Classical Heisenberg spins on the honeycomb bilayer, with J₁, J₁′, J₂ and J₃

The infinite honeycomb bilayer consists of the integer points (x, y, z) with z = 0 or 1 and x − y not divisible by 3, with metric R² = x² + xy + y² + z². Each site has a classical unit vector S in three dimensions, and H = Σ J Sᵢ·Sⱼ, counting each pair once, with couplings labelled by symmetry class.

class | R² | example | pairs per site
1 | 1 | (1,0,0) to (0,1,0), Δz = 0 | 3/2
1′ | 1 | (1,0,0) to (1,0,1), Δz = ±1 | 1/2
2 | 2 | (0,1,0) to (1,0,1) | 3/2
3 | 3 | (2,0,0) to (0,1,0) | 3

Bound the ground-state energy per site, E₀, for (J₁, J₁′, J₂, J₃) = (−8, 5, −1, 2), (8, 1, 2, 2), (3, 3, −1, 1) and (−5, 2, 4, 1).

Decimal bounds are rounded outwards (lower ones down, upper ones up). The field that saturates the spins is rounded up, and gaps come from the printed bounds.

The Luttinger–Tisza method relaxes |S| = 1 on every site to ⟨|S|²⟩ = 1 on average. The energy is then a quadratic form in Fourier modes, so E₀ ≥ min λ(k), where λ is the lowest eigenvalue of Λ = ½ Σ J e^(ik·r), summed over the separations r from one sublattice to another. Here k·r = ux + vy, and the sublattices are those of (0,1,0), (0,1,1), (1,0,0) and (1,0,1). The nonzero upper entries are
Λ₁₁ = Λ₂₂ = Λ₃₃ = Λ₄₄ = J₃(cos(2u−v) + cos(u+v) + cos(u−2v))
Λ₁₂ = Λ₃₄ = (1/2)J₁′
Λ₁₃ = Λ₂₄ = (1/2)J₁(e^(i(u−v)) + e^(iv) + e^(−iu))
Λ₁₄ = Λ₂₃ = (1/2)J₂(e^(i(u−v)) + e^(iv) + e^(−iu))

Symmetric points of the zone, with some exact eigenvalues, are:
k₁ = (0°, 0°): (J₁′ + 6J₃ − 3J₁ − 3J₂)/2, (3J₁ − J₁′ − 3J₂ + 6J₃)/2, (3J₂ + 6J₃ − 3J₁ − J₁′)/2, (3J₁ + J₁′ + 3J₂ + 6J₃)/2
k₂ = (120°, 0°): (−J₁′ − 3J₃)/2 (×2), (J₁′ − 3J₃)/2 (×2)
k₃ = (120°, 60°): (J₁ − J₁′ − J₂ − 2J₃)/2, (J₁′ − J₁ − J₂ − 2J₃)/2, (J₂ − J₁ − J₁′ − 2J₃)/2, (J₁ + J₁′ + J₂ − 2J₃)/2

For (−8, 5, −1, 2), in terms of each class's mean C = ⟨Sᵢ·Sⱼ⟩, the energy per site is E = −12C₁ + (5/2)C₁′ − (3/2)C₂ + 6C₃ ≥ −22. A squared sum of the spins a, b, c, … of a cluster is never negative, and averaging it over the cluster's symmetry images constrains these means. Brackets give the classes of its pairs. Elaborate squares can do better than simple ones, but are listed only where they match the best bound from λ.
On the centred triangle a (1,−1,0), b (1,0,0), c (2,0,0), d (0,1,0) [ab, bc, bd in class 1; ac, ad, cd in 3], L₁ = ⟨|a − 2b + c + d|²⟩ = 7 − 12C₁ + 6C₃ ≥ 0.
On the square a (1,0,0), b (0,1,0), c (1,0,1), d (0,1,1) [ab, cd in 1; ac, bd in 1′; ad, bc in 2], ⟨|b + d − a − c|²⟩ = 4 − 4C₁ + 4C₁′ − 4C₂, so L₂ = 1 − C₁ + C₁′ − C₂ ≥ 0.
On the sites of L₁, ⟨|a − b + c + d|²⟩ = 4 − 6C₁ + 6C₃, so L₃ = 2 − 3C₁ + 3C₃ ≥ 0. So E + 35/4 = (3/4)L₁ + (3/2)L₂ + (1/2)L₃ + (1 + C₁′) ≥ 0.
In floating point, λ = −7, −11/2, −8 at the symmetric points. The least found is −8.5625, at k = (53°, −24.3°). A grid of N steps along each reciprocal period misses at most B(2π/N)²/8, where B sums bounds on Λ's second derivatives in those phases. With B = 14, the grids N = 8, 64, 8192 (refined only where needed, in interval arithmetic) have the least λ = −8.5622, −8.5625, −8.5625, and so prove E₀ ≥ −9.7, −8.580, −8.5626, in 8 s.
Coplanar spins at azimuth k·r + φ on the site at r (one φ for each sublattice), with k = (0°, −68°), φ = (0°, 180°, 0°, 180°), all at polar angle 90° (as whenever none is given), have C = (0.58307, −1, −0.58307, 0.00996) and E ≤ −8.5624. So −8.5626 ≤ E₀ ≤ −8.5624. Relative to the size of the upper bound, the gaps were 157% (bonds), 2.2% (squares) and 0.0023% (Luttinger–Tisza, all from the grid and rounding). The lower bound used only ⟨|S|²⟩ = 1, so it holds for every mode. The uniform mode has eigenvalue −5, so at magnetization M, E ≥ −8.5626 + 3.5626M², and a field h ≥ 7.13, which adds −hM, saturates the spins.

For (8, 1, 2, 2), E = 12C₁ + (1/2)C₁′ + 3C₂ + 6C₃ ≥ −43/2.
On a (1,−1,0), b (1,0,0), c (2,0,0), d (0,1,0), e (1,0,1) [ab, bc, bd in 1; be in 1′; ae, ce, de in 2; ac, ad, cd in 3], ⟨|a + 2b + c + d + e|²⟩ = 8 + 12C₁ + 4C₁′ + 6C₂ + 6C₃, so L₄ = 4 + 6C₁ + 2C₁′ + 3C₂ + 3C₃ ≥ 0.
On the sites of L₄, L₅ = ⟨|a + b + c + d + e|²⟩ = 5 + 6C₁ + 2C₁′ + 6C₂ + 6C₃ ≥ 0.
On the sites of L₂, ⟨|a + b − c − d|²⟩ = 4 + 4C₁ − 4C₁′ − 4C₂, so L₆ = 1 + C₁ − C₁′ − C₂ ≥ 0.
On the sites of L₁, L₇ = ⟨|a + 2b + c + d|²⟩ = 7 + 12C₁ + 6C₃ ≥ 0. So E + 9 = L₄ + (3/8)L₅ + (9/4)L₆ + (1/8)L₇ ≥ 0.
Here λ = −17/2, −7/2, −13/2 at the symmetric points. The least found is −35/4, at k = (32.7°, −13.8°). With B = 44/3, the grids N = 8, 64, 8192 have the least λ = −8.7426, −8.7500, −35/4, and so prove E₀ ≥ −9.9, −8.768, −8.7501, in 5 s.
Coplanar spins with k = (0°, −41.4°), φ = (0°, 0°, 180°, 180°) have C = (−0.833407, 1, −0.833407, 0.541852) and E ≤ −8.7499. So −8.7501 ≤ E₀ ≤ −8.7499. The gaps were 146% (bonds), 2.9% (squares) and 0.0023% (Luttinger–Tisza, all from the grid and rounding).

For (3, 3, −1, 1), E = (9/2)C₁ + (3/2)C₁′ − (3/2)C₂ + 3C₃ ≥ −21/2. Better, E + 5 = (3/2)L₂ + (1/2)L₇ ≥ 0.
Here λ = −9/2, −3, −9/2 at the symmetric points. The least found is −5, at k = (60°, 0°).
Coplanar spins with k = (0°, −60°), φ = (0°, 180°, 180°, 0°) have C = (−2/3, −1, 2/3, 1/6) and E = −5. So E₀ = −5. The gaps were 110% (bonds) and 0 (squares).

For (−5, 2, 4, 1), E = −(15/2)C₁ + C₁′ + 6C₂ + 3C₃ ≥ −35/2.
On (1,0,0), (2,0,0), (0,1,0) [ab, ac in 1; bc in 3], ⟨|2a − b − c|²⟩ = 6 − 8C₁ + 2C₃, so L₈ = 3 − 4C₁ + C₃ ≥ 0.
On (2,0,0), (0,1,0), (1,0,1) [ac, bc in 2; ab in 3], ⟨|a + b + 2c|²⟩ = 6 + 8C₂ + 2C₃, so L₉ = 3 + 4C₂ + C₃ ≥ 0. So E + 23/2 = (15/8)L₈ + (9/8)L₉ + (1 + C₁′) + (3/2)(1 + C₂) ≥ 0.
Here λ = −23/2, −5/2, −13/2 at the symmetric points. The least found is −23/2, at k₁.
Collinear spins with k = (0°, 0°), φ = (0°, 180°, 0°, 180°) have C = (1, −1, −1, 1) and E = −23/2. So E₀ = −23/2. The gaps were 52% (bonds) and 0 (squares).